The dipole moment μ_z of thioketene from energy bounds alone

Thioketene, H₂CCS, is planar (yz), with C–C′–S in that order along the twofold axis z. It has C–H = 1.09 Å, C–C′ = 1.31 Å, C′–S = 1.56 Å and ∠HCC′ = 121°. Ĥ is the Coulomb Hamiltonian of 8 electrons (22 more are frozen) in 9 orbitals: 9a₁² 2b₁² 3b₂² 3b₁² of Hartree–Fock (RHF) in cc-pVDZ, and the lowest 5 of the 6 virtual combinations closest to the STO-3G space. Its rounded integrals define a finite-basis problem, not the continuum one. Energies are in mEh, with totals counted from E(RHF) = −474.381 Eh. The Fock levels are 9a₁ −585 (65% on S), 2b₁ −499 (46% on C′), 3b₂ −423 (65% on S), 3b₁ −326 (56% on S), 4b₂ 145 (58% on C′), 4b₁ 273 (49% on C′), 10a₁ 463 (46% on S), 11a₁ 609 (51% on H) and 5b₂ 711. Percentages are uncertified weights of orbitals on sets of like atoms and, below, of vectors in excitations i → a of the RHF determinant (only the largest are listed).

ψ is the lowest of 1386 ¹A₁ states (in C₂v), and A is the dipole moment μ_z, Σqz over all charges q, about the centre of nuclear charge (in D). Operators are projected on these states. Enclose ⟨A⟩ in ψ from the concavity of the lowest energy of Ĥ + λA, using a sharp floor under the second level and these trial states, found anew at each λ in fixed orbitals: Ritz vectors in the Hartree–Fock determinant's Krylov spaces. Bounds are rounded outwards. Widths are taken from the printed bounds; other table entries, intermediate steps and diagnostics use unrounded values.

As exceptions, the worked example's bounds on ⟨A⟩, its δ, each λ* and ratios quoted in the text come from the printed numbers. The Ritz bound U is rounded up, and Temple's L down.

Shell by shell, RHF gives 6.546 (frozen electrons) − 2×3.355 (9a₁) + 2×0.914 (2b₁) − 2×1.880 (3b₂) + 2×0.279 (3b₁) ≈ −1.54. A's spectrum lies between A₋ = −22.6 and A₊ = 70.1. With ψ as a trial state, the lowest ¹A₁ level of Ĥ + λ(A + 1.5) obeys E₀(λ) ≤ E₀(0) + λ(⟨A⟩ + 1.5). So ⟨A⟩ is enclosed by a Ritz bound U ≥ E₀(0) and Temple's L = E − σ²/(β − E) ≤ E₀(±λ), where E and σ are a trial state's mean energy and spread. β is the second level (at λ = 0, 57% 3b₂ → 4b₂) rounded down, and is proved by an untimed Cholesky factorization after lifting the lowest state. λ is in mEh per D.

Krylov 6 (6 functions) has U = −61.843. At λ = 2, L = −61.3736 − 16.062²/(247 + 61.3736) ≈ −62.211, so ⟨A⟩ ≥ −1.5 + (−62.211 + 61.843)/2 ≈ −1.7. At λ = −2, L = −63.1740 − 18.186²/(240 + 63.1740) ≈ −64.265, so ⟨A⟩ ≤ −1.5 + (−61.843 + 64.265)/2 ≈ −0.2.
λ | E | σ | β | L | ⟨A⟩
−10 | −77.323 | 24.9 | 215 | −79.444 | ≤ 0.3
−5 | −66.808 | 20.6 | 232 | −68.233 | ≤ −0.2
−2 | −63.174 | 18.2 | 240 | −64.265 | ≤ −0.2
−1 | −62.401 | 17.5 | 242 | −63.406 | ≤ 0.1
−0.5 | −62.095 | 17.2 | 243 | −63.063 | ≤ 1.0
0 | −61.844 | 16.9 | 244 | −62.778 | –
0.5 | −61.646 | 16.6 | 245 | −62.549 | ≥ −3.0
1 | −61.502 | 16.4 | 245 | −62.381 | ≥ −2.1
2 | −61.374 | 16.1 | 247 | −62.211 | ≥ −1.7
5 | −62.256 | 15.9 | 250 | −63.067 | ≥ −1.8
10 | −67.880 | 18.7 | 250 | −68.976 | ≥ −2.3

Summed over excited states, the uncertified curvature −E₀″(0) is χ = 2×5.16²/405 (56% 3b₁ → 4b₁) + 2×1.43²/527 (67% 2b₁ → 4b₁) + 2×3.40²/762 (38% 9a₁ → 10a₁) + 2×3.11²/784 (31% 9a₁ → 10a₁) + … ≈ 0.217. If the uncertainty δ = U − L(0) = 0.935 and χ stayed constant, ±λ would give a width of 2δ/λ + χλ, which is least, 1.3, at λ* = √(1.870/0.217) ≈ 2.9. Of the actual 1.5, rounding aside, about 55% comes from the errors of L, 31% from curvature and the rest from the error of U. Upper bounds E cannot replace L: doing so at λ = ±0.1 would claim [−1.0616, −1.0401], and miss the true −1.0327.

For each trial space, trying round λ in a range set by λ*, the excitation gap and A's spread, and with the width in units of 0.506, the distance from RHF's −1.539 to the uncertified true −1.033:
trial | dimension | ms each | δ | λ* | best λ tried | lower | upper | width
RHF | 1 | <0.1 | 270 | 50 | ±20 | A₋ | 30 | 100
Krylov 2 | 2 | 5 | 53 | 22 | ±20 | −8 | 5 | 26
Krylov 4 | 4 | 11 | 6.2 | 7.6 | ±5 | −2.9 | 0.9 | 7.5
Krylov 6 | 6 | 16 | 0.94 | 2.9 | ±2 | −1.7 | −0.2 | 3.0
Krylov 8 | 8 | 19 | 0.34 | 1.8 | ±2 | −1.40 | −0.61 | 1.6
Krylov 12 | 12 | 24 | 0.017 | 0.40 | ±0.5 | −1.13 | −0.94 | 0.38
Krylov 16 | 16 | 29 | 0.0016 | 0.12 | ±0.1 | −1.061 | −1.005 | 0.11

From Krylov 6 to Krylov 16, δ shrinks 590-fold and the width 27-fold. The RHF value, −1.5395, is first excluded by Krylov 8, and Krylov 16 proves that correlation in this space raises ⟨A⟩ by 0.478 to 0.535 D. ⟨A⟩ is negative, as Krylov 6 is the first to prove. Of the uncertified shift, 0.506, changes of occupation (chiefly 2b₁ −0.030, 3b₂ −0.049, 3b₁ −0.037, 4b₂ +0.049 and 4b₁ +0.066) supply 0.411. The other 0.095 is off-diagonal, A_pq times the density matrix, with its largest terms from 3b₂–4b₂ (2×3.87×0.0421 ≈ 0.33), 2b₁–3b₁ (2×5.05×(−0.0197) ≈ −0.20) and 3b₁–4b₁ (2×4.12×0.0123 ≈ 0.10).